When does the tail 1/r⁶ + 4/r¹⁰ outside a hard core first bind in the s wave? Pointwise and averaged bounds

Take H = −∇² − g v(r) (ħ = 1, mass ½) in the continuum in three dimensions, with v(r) = 1/r⁶ + 4/r¹⁰ outside a hard core at r = 1, where the wavefunction vanishes. Bound states with ℓ = 0 appear at g = g₁, g₂, …. Write the radial function at zero energy as f/r, and bound g₁ by iterating from f₀ = 1 − 1/r². Compare the start 1 − 1/r⁴, and the case of ℓ = 1.

Bounds are rounded outwards (lower ones down, upper ones up), and Temple's parameter ρ is rounded down. Errors and gaps come from the printed numbers.

Let h = Gf be the bounded solution of −h″ = v f with h(1) = 0. G has a positive kernel and eigenvalues 1/gⱼ, so g₁ lies between the extremes of f/Gf for any positive f (Collatz–Wielandt). Put fₙ₊₁ = Gfₙ.

v f₀ = 1/r⁶ − 1/r⁸ + 4/r¹⁰ − 4/r¹²
f₁ = 629/13860 − 1/(20r⁴) + 1/(42r⁶) − 1/(18r⁸) + 2/(55r¹⁰)
f₀/f₁ has an interior minimum just above 13.5 at r ≈ 1.1, and has its maximum 1/(629/13860) = 13860/629 ≈ 22.035 at r = ∞. Then f₂, f₃ and f₄ are found in the same way, but not written out.

G is symmetric, so aᵢ₊ⱼ = ∫₁^∞ v fᵢ fⱼ dr depends only on i + j, and each aₖ/aₖ₊₁ is a Rayleigh quotient above g₁.
a₀ = 1/5 − 2/7 + 5/9 − 8/11 + 4/13 = 2264/45045 ≈ 0.05026085
a₁ ≈ 0.0033476376, a₀/a₁ ≈ 15.01383
a₂ ≈ 0.00022502937, a₁/a₂ ≈ 14.87645
a₃ ≈ 0.000015153448, a₂/a₃ ≈ 14.85004
a₄ ≈ 1.0208151×10⁻⁶, a₃/a₄ ≈ 14.84446

Temple's inequality needs a number ρ ≤ g₂. Here Tr G = ∫₁^∞ r v (1 − 1/r) dr = 19/180 ≈ 0.10556, so g₁ ≤ a₁/a₂ ≤ 14.88 gives g₂ ≥ 1/(19/180 − 1/14.88) ≥ 26. With ρ = 26, g₁ ≥ (ρaₖ₊₁ − aₖ)/(ρaₖ₊₂ − aₖ₊₁) if the numerator is positive, and k = 0 gives about 0.0367777/0.00250313. The row for fₙ gives the extremes of fₙ₋₁/fₙ, and then Temple's lower and Rayleigh's upper bound from the unrounded moments up to a₂ₙ, each pair with its relative gap.

iterate | least ratio | greatest | gap/g₁ | Temple | Rayleigh | gap/g₁
f₁ | 13.5 | 22.1 | 58% | 14.69 | 14.877 | 1.3%
f₂ | 14.43 | 15.60 | 7.9% | 14.8370 | 14.8445 | 0.051%
f₃ | 14.72 | 14.98 | 1.8% | 14.84258 | 14.842953 | 0.0025%
f₄ | 14.814 | 14.872 | 0.39% | 14.842857 | 14.8428759 | 0.00013%

A validated node count gives 14.84287169 < g₁ < 14.84287170, and g₂ ≈ 65.27. Measured from the middle of that interval, the last step divided the least ratio's error by 4.3 and Rayleigh's by 19. Knowing g₂ ≥ 65.2 would raise Temple's bound at f₂ to 14.842813, and cut its error from 0.040% to 0.00040%.

Starting instead from f₀ = 1 − 1/r⁴:
v f₀ = 1/r⁶ + 3/r¹⁰ − 4/r¹⁴
f₁ = 103/1560 − 1/(20r⁴) − 1/(24r⁸) + 1/(39r¹²)
f₀/f₁ has an interior minimum just above 14.59 at r ≈ 1.3, and has its maximum, from the slopes, 4/(44/195) = 195/11 ≈ 17.727 at r = 1.
v f₁ = 103/(1560r⁶) + 167/(780r¹⁰) − 29/(120r¹⁴) − 11/(78r¹⁸) + 4/(39r²²)
f₂ = 37187/8353800 − 103/(31200r⁴) − 167/(56160r⁸) + 29/(18720r¹²) + 11/(21216r¹⁶) − 1/(4095r²⁰)
f₁/f₂ has an interior minimum just above 14.805 at r ≈ 1.5, and has its maximum, from the slopes, (44/195)/(15656/1044225) = 58905/3914 ≈ 15.050 at r = 1.
a₀ = 1/5 + 2/9 − 7/13 + 4/17 = 1184/9945 ≈ 0.1190548
a₁ = 103/7800 + 77/4680 − 237/6760 + 157/26520 + 19/1638 − 4/975 = 36272/4524975 ≈ 0.008015956, a₀/a₁ = 33670/2267 ≈ 14.85223
a₂ ≈ 0.0005400090, a₁/a₂ = 32542785/2192302 ≈ 14.84412
So a₁/a₂ gives g₁ ≤ 14.8442, an error of 0.0089% instead of 0.23%, and f₁/f₂ lies between 14.805 and 15.05, a gap of 1.7% instead of 7.9%.

For ℓ = 1, the radial function is f/r², −h″ + 2h′/r = v f with h(1) = 0, and aᵢ₊ⱼ = ∫₁^∞ v fᵢ fⱼ dr/r². From f₀ = 1 − 1/r²:
v f₀ = 1/r⁶ − 1/r⁸ + 4/r¹⁰ − 4/r¹²
f₁ = 17233/540540 − 1/(28r⁴) + 1/(54r⁶) − 1/(22r⁸) + 2/(65r¹⁰)
f₀/f₁ has an interior minimum just above 19.96 at r ≈ 1.2, and has its maximum 1/(17233/540540) = 540540/17233 ≈ 31.367 at r = ∞. Then f₂ is found in the same way, but not written out.
a₀ = 1/7 − 2/9 + 5/11 − 8/13 + 4/15 = 1192/45045 ≈ 0.02646243
a₁ ≈ 0.0012565840, a₀/a₁ ≈ 21.05902
a₂ ≈ 0.000059913644, a₁/a₂ ≈ 20.97325
a₃ ≈ 2.8589968×10⁻⁶, a₂/a₃ ≈ 20.95618
a₄ ≈ 1.3645261×10⁻⁷, a₃/a₄ ≈ 20.95231
Tr G = 25/308 ≈ 0.081169 and g₁ ≤ a₁/a₂ ≤ 20.98 allow ρ = 29.8. Temple's quotient at f₂ is about 0.0000252845/(1.20729×10⁻⁶), so the moments give 20.9431 ≤ g₁ ≤ 20.9524, while f₁/f₂ lies between 20.67 and 22.1. These gaps are 0.044% and 6.8% of the node count's g₁ ≈ 20.95.